Confining the equilibrium size of ¹Ag in two electrons on four charges 1/2 (R × 5R/4 rectangle)

Two electrons move in the continuum around fixed point charges: X(1), X(2), X(3) and X(4) go round a rectangle, whose side X(1)–X(2) is R and whose side X(2)–X(3) is 5R/4. In atomic units Ĥ = h₁ + h₂ + 1/r₁₂ + C/R, with h = −∇²/2 − (1/2)/r_X(1) − (1/2)/r_X(2) − (1/2)/r_X(3) − (1/2)/r_X(4). Here C/R is the centres' exact repulsion, so C is 2·(1/4)/1 + 2·(1/4)/1.25 + 2·(1/4)/1.601 ≈ 1.212. The point group is D2h, with X(1) at (−0.63, −0.50, 0)R, X(2) at (−0.63, 0.50, 0)R, X(3) at (0.63, 0.50, 0)R and X(4) at (0.63, −0.50, 0)R. E(R) is the lowest level in ¹Ag (totally symmetric). Where is its minimum, with the shape held fixed?

Bounds are rounded outwards (lower ones down, upper ones up), C is rounded down in the bound for small R, and each chord's constant term comes from its rounded slope. Gaps and percentages come from the printed numbers, and the gaps are rounded up.

At each size, h is replaced by certified lower bounds on its levels, and 1/r₁₂ by the smaller (Q r₁₂ Q)⁻¹ on a set Q of orbital pairs. That is Bazley's lower bound on E, and it also gives a ρ below the next level. A normalized ψ of K correlated Gaussians gives the upper bound λ, with residual r = (Ĥ − λ)ψ. For a shift c that makes Ĥ + c positive, (Ĥ − E)(Ĥ − ρ)/(Ĥ + c) ≥ 0. This weighted form of Temple's inequality puts E within the gap μ(ρ + c)/(ρ − λ) of λ, for a certified μ ≥ ⟨r|(Ĥ + c)⁻¹|r⟩, rounded up far enough to cover the rounding of λ. An uncertified scan with a small basis locates the well and guides the choice of sizes. At R = 1.6, where ρ = −0.303 and c = 1.833:

K | λ | weighted gap
8 | −0.5786 | 0.00201·1.53/0.2756 ≤ 0.0112
16 | −0.57941 | 0.000398·1.53/0.27641 ≤ 0.00221
32 | −0.579544 | 6.29×10⁻⁵·1.53/0.276544 ≤ 0.000348
64 | −0.5795665 | 5.69×10⁻⁶·1.53/0.2765665 ≤ 0.0000315
128 | −0.57956827 | 7.92×10⁻⁷·1.53/0.27656827 ≤ 0.00000439
256 | −0.579568529 | 8.95×10⁻⁸·1.53/0.276568529 ≤ 0.000000496

The well's lowest upper bound is U = −0.579568529, at R = 1.6. Other sizes, each with its own c, can do with fewer Gaussians where they lie well above that:

R | Bazley | ρ | K | λ | weighted gap | best lower bound L | seconds
0.85 | −0.4326 | 0.002 | 8 | −0.4095 | 0.00190·2.616/0.4115 ≤ 0.0121 | −0.4216 | 7.2
1.37 | −0.5871 | −0.262 | 32 | −0.571841 | 5.23×10⁻⁵·1.704/0.309841 ≤ 0.000288 | −0.572129 | 9.1
1.545 | −0.5918 | −0.294 | 64 | −0.5791798 | 5.63×10⁻⁶·1.572/0.2851798 ≤ 0.0000311 | −0.5792109 | 15
1.589 | −0.5917 | −0.301 | 256 | −0.579548912 | 1.23×10⁻⁷·1.547/0.278548912 ≤ 0.000000684 | −0.579549596 | 140
1.5985 | −0.5915 | −0.302 | 256 | −0.579567465 | 8.43×10⁻⁸·1.53/0.277567465 ≤ 0.000000465 | −0.579567930 | 120
1.6 | −0.5915 | −0.303 | 256 | −0.579568529 | 8.95×10⁻⁸·1.53/0.276568529 ≤ 0.000000496 | −0.579569025 | 140
1.6065 | −0.5915 | −0.303 | 256 | −0.579567379 | 1.23×10⁻⁷·1.533/0.276567379 ≤ 0.000000682 | −0.579568061 | 140
1.615 | −0.5912 | −0.305 | 256 | −0.579551994 | 1.17×10⁻⁷·1.515/0.274551994 ≤ 0.000000646 | −0.579552640 | 120
1.655 | −0.5907 | −0.309 | 64 | −0.5792776 | 5.96×10⁻⁶·1.489/0.2702776 ≤ 0.0000329 | −0.5793105 | 14
1.85 | −0.5836 | −0.326 | 32 | −0.574209 | 6.46×10⁻⁵·1.389/0.248209 ≤ 0.000362 | −0.574571 | 8.7
2.9 | −0.5161 | −0.359 | 8 | −0.5109 | 0.00312·0.863/0.1519 ≤ 0.0178 | −0.5161 | 5.6
6 | −0.3803 | −0.302 | 8 | −0.3781 | 0.00303·0.676/0.0761 ≤ 0.0270 | −0.3803 | 5.2
13 | −0.2971 | −0.283 | 8 | −0.2959 | 0.000953·0.764/0.0129 ≤ 0.0565 | −0.2971 | 5.2

Scaling lengths by R turns R²Ĥ into a kinetic energy plus R times a fixed potential, so R²E is concave and lies above its chords. Between sizes a and b, R²(E − U) is therefore at least its own chord less |U|(R − a)(b − R). Give each size with L > U the reach w = R√((L − U)/|U|), rounded down. By Cauchy–Schwarz, E stays above U between two sizes whose reaches add up to more than the step between them:

R | L − U | w | w + next w, against the step
0.85 | 0.157968529 | 0.443 | 0.598 > 0.52
1.37 | 0.007439529 | 0.155 | 0.1933 > 0.175
1.545 | 0.000357629 | 0.0383 | 0.04738 > 0.044
1.589 | 0.000018933 | 0.00908 | 0.0107 > 0.0095
1.5985 | 0.000000599 | 0.00162 | —
1.6 | −0.000000496 | no reach | —
1.6065 | 0.000000468 | 0.00144 | 0.00989 > 0.0085
1.615 | 0.000015889 | 0.00845 | 0.04335 > 0.04
1.655 | 0.000258029 | 0.0349 | 0.2059 > 0.195
1.85 | 0.004997529 | 0.171 | 1.13 > 1.05
2.9 | 0.063468529 | 0.959 | 4.469 > 3.1
6 | 0.199268529 | 3.51 | 12.58 > 7
13 | 0.282468529 | 9.07 | —

For small R, uniting the centres and dropping the electrons' repulsion (1s², charge 2) gives E ≥ −4 + 1.2123/R, which is at least 0.04 up to R = 0.3. Its reach there is 0.31, and 0.753 > 0.55 joins it to R = 0.85. For large R, the lowest level of h is above −0.2216 at R = 13 and never falls on stretching (Lieb and Simon), so from there on E ≥ −0.4432 > U. Over all R, then, E is lowest between R = 1.5985 and 1.6065 (±0.25%). The chords there, rounded down to R²E ≥ 1.485290215 − 1.855616825R and 1.489111808 − 1.858005320R, keep E above −0.57956903 and −0.57957095, so that minimum is in [−0.57957095, −0.579568529]. The minimum is between 0.329568529 and 0.32957095 below separated centres with one 1s electron on a charge 1/2 and one 1s electron on another charge 1/2 (−1/8 − 1/8 = −0.25), a depth known to ±0.00037%. Other ways of breaking up, or of changing shape, may lie lower. Bazley's bounds alone first exceed U at R = 0.85 and 2.9, going outwards.